Ground-state bootstrap of a star of double wells

On the whole of ℝ⁴, with ħ = 1, H = ½(p_x² + p_y² + p_z² + p_w²) + V and
  V = −0.5(x² + y² + z² + w²) + 0.5(x⁴ + y⁴ + z⁴ + w⁴) + 0.25(x − z)⁴ + 0.5[(x − w)² + (x − y)²].
Bound the ground energy E₀ on both sides.

Bounds, including derived ones, are rounded outwards (lower ones down, upper ones up). Widths, growth factors and percentages come from the printed numbers.

Expanded, V = 0.75x⁴ − x³z + 1.5x²z² − xz³ + 0.5y⁴ + 0.75z⁴ + 0.5w⁴ + 0.5x² − xy − xw − 0.5z². The ground state is invariant under (x, y, z, w) → (−x, −y, −z, −w) and (y, w) → (w, y). The partial derivatives of V are
  V_x = 3x³ − 3x²z + 3xz² − z³ + x − y − w
  V_y = 2y³ − x
  V_z = −x³ + 3x²z − 3xz² + 3z³ − z
  V_w = 2w³ − x
Stationarity, ⟨[H, O]⟩ = 0, gives
  O = xp_x: ⟨p_x²⟩ = 3⟨x⁴⟩ − 3⟨x³z⟩ + 3⟨x²z²⟩ − ⟨xz³⟩ + ⟨x²⟩ − ⟨xy⟩ − ⟨xw⟩
  O = yp_y: ⟨p_y²⟩ = 2⟨y⁴⟩ − ⟨xy⟩
  O = zp_z: ⟨p_z²⟩ = −⟨x³z⟩ + 3⟨x²z²⟩ − 3⟨xz³⟩ + 3⟨z⁴⟩ − ⟨z²⟩
  O = xp_y − yp_x: −3⟨x³y⟩ + 3⟨x²yz⟩ + 2⟨xy³⟩ − 3⟨xyz²⟩ + ⟨yz³⟩ − ⟨x²⟩ − ⟨xy⟩ + ⟨y²⟩ + ⟨yw⟩ = 0
  O = xp_z − zp_x: −⟨x⁴⟩ + ⟨z⁴⟩ − 2⟨xz⟩ + ⟨yz⟩ + ⟨zw⟩ = 0
  O = xp_w − wp_x: −3⟨x³w⟩ + 3⟨x²zw⟩ − 3⟨xz²w⟩ + 2⟨xw³⟩ + ⟨z³w⟩ − ⟨x²⟩ − ⟨xw⟩ + ⟨yw⟩ + ⟨w²⟩ = 0
So E₀ = ⟨ε⟩, with ε = 2.25x⁴ − 3x³z + 4.5x²z² − 3xz³ + 1.5y⁴ + 2.25z⁴ + 1.5w⁴ + x² − 2xy − 2xw − z².

Every state has ⟨O†O⟩ ≥ 0, and the ground state also has ⟨O†[H, O]⟩ ≥ 0, as O cannot lower its energy. For O = ∂_x + W, with a polynomial W, these are ⟨P⟩ ≥ 0 and ⟨N⟩ ≥ 0, where
  P = xV_x + W² − W_x, N = ½V_xx − 2WV_x + 0.5|∇W|², and likewise in the other variables.

From below:
  O = ∂_x + 1.7x − 0.4y − 0.3z − 0.4w: P₁ = 3x⁴ − 3x³z + 3x²z² − xz³ + 3.89x² − 2.36xy − 1.02xz − 2.36xw + 0.16y² + 0.24yz + 0.32yw + 0.09z² + 0.24zw + 0.16w² − 1.7
  O = ∂_y − 0.4x + y − 0.1z − 0.1w: P₂ = 2y⁴ + 0.16x² − 1.8xy + 0.08xz + 0.08xw + y² − 0.2yz − 0.2yw + 0.01z² + 0.02zw + 0.01w² − 1
  O = ∂_z − 0.3x − 0.1y + 1.1z − 0.1w: P₃ = −x³z + 3x²z² − 3xz³ + 3z⁴ + 0.09x² + 0.06xy − 0.66xz + 0.06xw + 0.01y² − 0.22yz + 0.02yw + 0.21z² − 0.22zw + 0.01w² − 1.1
  O = ∂_w − 0.4x − 0.1y − 0.1z + w: P₄ = 2w⁴ + 0.16x² + 0.08xy + 0.08xz − 1.8xw + 0.01y² + 0.02yz − 0.2yw + 0.01z² − 0.2zw + w² − 1
  ε − 0.5P₁ − 0.5P₂ − 0.5P₃ − 0.5P₄ = 0.75x⁴ − x³z + 1.5x²z² − xz³ + 0.5y⁴ + 0.75z⁴ + 0.5w⁴ − 1.15x² + 0.01xy + 0.76xz + 0.01xw − 0.59y² + 0.08yz + 0.03yw − 1.16z² + 0.08zw − 0.59w² + 2.4
This is 1.32 plus a sum of squares, whose exact Gram matrix has size 11.
Hence E₀ ≥ 1.32.

From above:
  O = ∂_x + 2.6x − 0.1y − 0.2z − 0.1w: N₅ = −15.6x⁴ + 0.6x³y + 16.8x³z + 0.6x³w − 0.6x²yz − 16.8x²z² − 0.6x²zw + 0.6xyz² + 6.4xz³ + 0.6xz²w − 0.2yz³ − 0.4z⁴ − 0.2z³w − 0.7x² + 5.4xy − 2.6xz + 5.4xw − 0.2y² − 0.4yz − 0.4yw + 1.5z² − 0.4zw − 0.2w² + 3.91
  O = ∂_y − 0.1x + 2.2y − 0.1z: N₆ = 0.4xy³ − 8.8y⁴ + 0.4y³z − 0.2x² + 4.4xy − 0.2xz + 3y² + 2.43
  O = ∂_z − 0.2x − 0.1y + 2.4z − 0.1w: N₇ = −0.4x⁴ − 0.2x³y + 6x³z − 0.2x³w + 0.6x²yz − 15.6x²z² + 0.6x²zw − 0.6xyz² + 15.6xz³ − 0.6xz²w + 0.6yz³ − 14.4z⁴ + 0.6z³w + 1.5x² − 3.4xz − 0.2yz + 9.3z² − 0.2zw + 2.41
  O = ∂_w − 0.1x − 0.1z + 2.2w: N₈ = 0.4xw³ + 0.4zw³ − 8.8w⁴ − 0.2x² − 0.2xz + 4.4xw + 3w² + 2.43
  −ε − 0.19N₅ − 0.22N₆ − 0.21N₇ − 0.22N₈ = 0.798x⁴ − 0.072x³y − 1.452x³z − 0.072x³w − 0.012x²yz + 1.968x²z² − 0.012x²zw − 0.088xy³ + 0.012xyz² − 1.492xz³ + 0.012xz²w − 0.088xw³ + 0.436y⁴ − 0.088y³z − 0.088yz³ + 0.85z⁴ − 0.088z³w − 0.088zw³ + 0.436w⁴ − 1.094x² + 0.006xy + 1.296xz + 0.006xw − 0.622y² + 0.118yz + 0.076yw − 1.238z² + 0.118zw − 0.622w² − 2.3182
This is −3.46 plus a sum of squares, whose exact Gram matrix has size 11.
Hence E₀ ≤ 3.46.

Give weight 1 to x, y, z and w and weight 2 to each momentum. Both conditions, for all O up to a total weight, and stationarity, for products of two such O, form a semidefinite program in the moments. Its least and greatest ⟨H⟩ bound E₀, and its duals are checked exactly. The width between the bounds is relative to the zero-point energy, E₀ − min V ≈ 2.76.

constraints | free moments | lower | upper | width | seconds
⟨V⟩ with position moments only | 29 | −0.5001 | none | — | 0.03
weight 2, without ⟨O†[H, O]⟩ ≥ 0 | 26 | 1.55 | none | — | 0.06
weight 2 (19 operators) | 26 | 1.55 | 3.20 | 0.60 | 0.09
weight 3 (55 operators) | 88 | 2.2497 | 2.355 | 0.038 | 0.8
weight 4 (140 operators) | 228 | 2.257789 | 2.2595 | 6.2×10⁻⁴ | 19

Trial states give E₀ ≤ 2.39 (Hartree product) and E₀ ≤ 2.257841 (15 oscillator states a variable). The bootstrap's upper bound passes the first at weight 3.

With constraints left out at weight 3, each bound's distance from the opposite end of the best interval, [2.257789, 2.257841], grows by the factor in brackets:

restriction | lower | upper
momenta appear in no product | 2.238 (×2.4) | 3.09 (×8.6)
no O above weight 2 mixes three variables | 2.2495 (×1.0) | 2.356 (×1.0)
⟨O†O⟩ only to weight 2 | 1.55 (×87) | 3.20 (×9.7)
no O of weight 3 acts on x | 2.11 (×18) | 2.54 (×2.9)
no O of weight 3 acts on z | 2.03 (×28) | 2.61 (×3.6)

The same constraints bound other means. The further columns are uncertified.

mean of | certified at weight 3 | a loose optimum at weight 2, without ⟨O†[H, O]⟩ ≥ 0 | Hartree product state
x² | [0.290, 0.321] | 0.4256 | 0.25
y² | [0.361, 0.398] | 0.59 | 0.36
z² | [0.348, 0.390] | 0.53 | 0.33
xy | [0.062, 0.094] | 0.19 | 0 within 10⁻⁴
zw | [0.016, 0.056] | 0.10 | 0 within 10⁻⁴
yw | [0.010, 0.053] | 0.13 | 0 within 10⁻⁴
x⁴ | [0.246, 0.284] | 0.2158 | 0.17
p_x² | [0.965, 1.000] | 0.83 | 1.01

The loose optimum has ⟨x⁴⟩/⟨x²⟩² = 1.19, while the true ratio is in [2.38, 3.38]. The covariance of x and y is in [0.062, 0.094], so they are correlated. A Gaussian with variances 0.25, 0.35, 0.31 and 0.35 gives E₀ ≤ 2.429, above the best upper bound by 6.2% of the zero-point energy.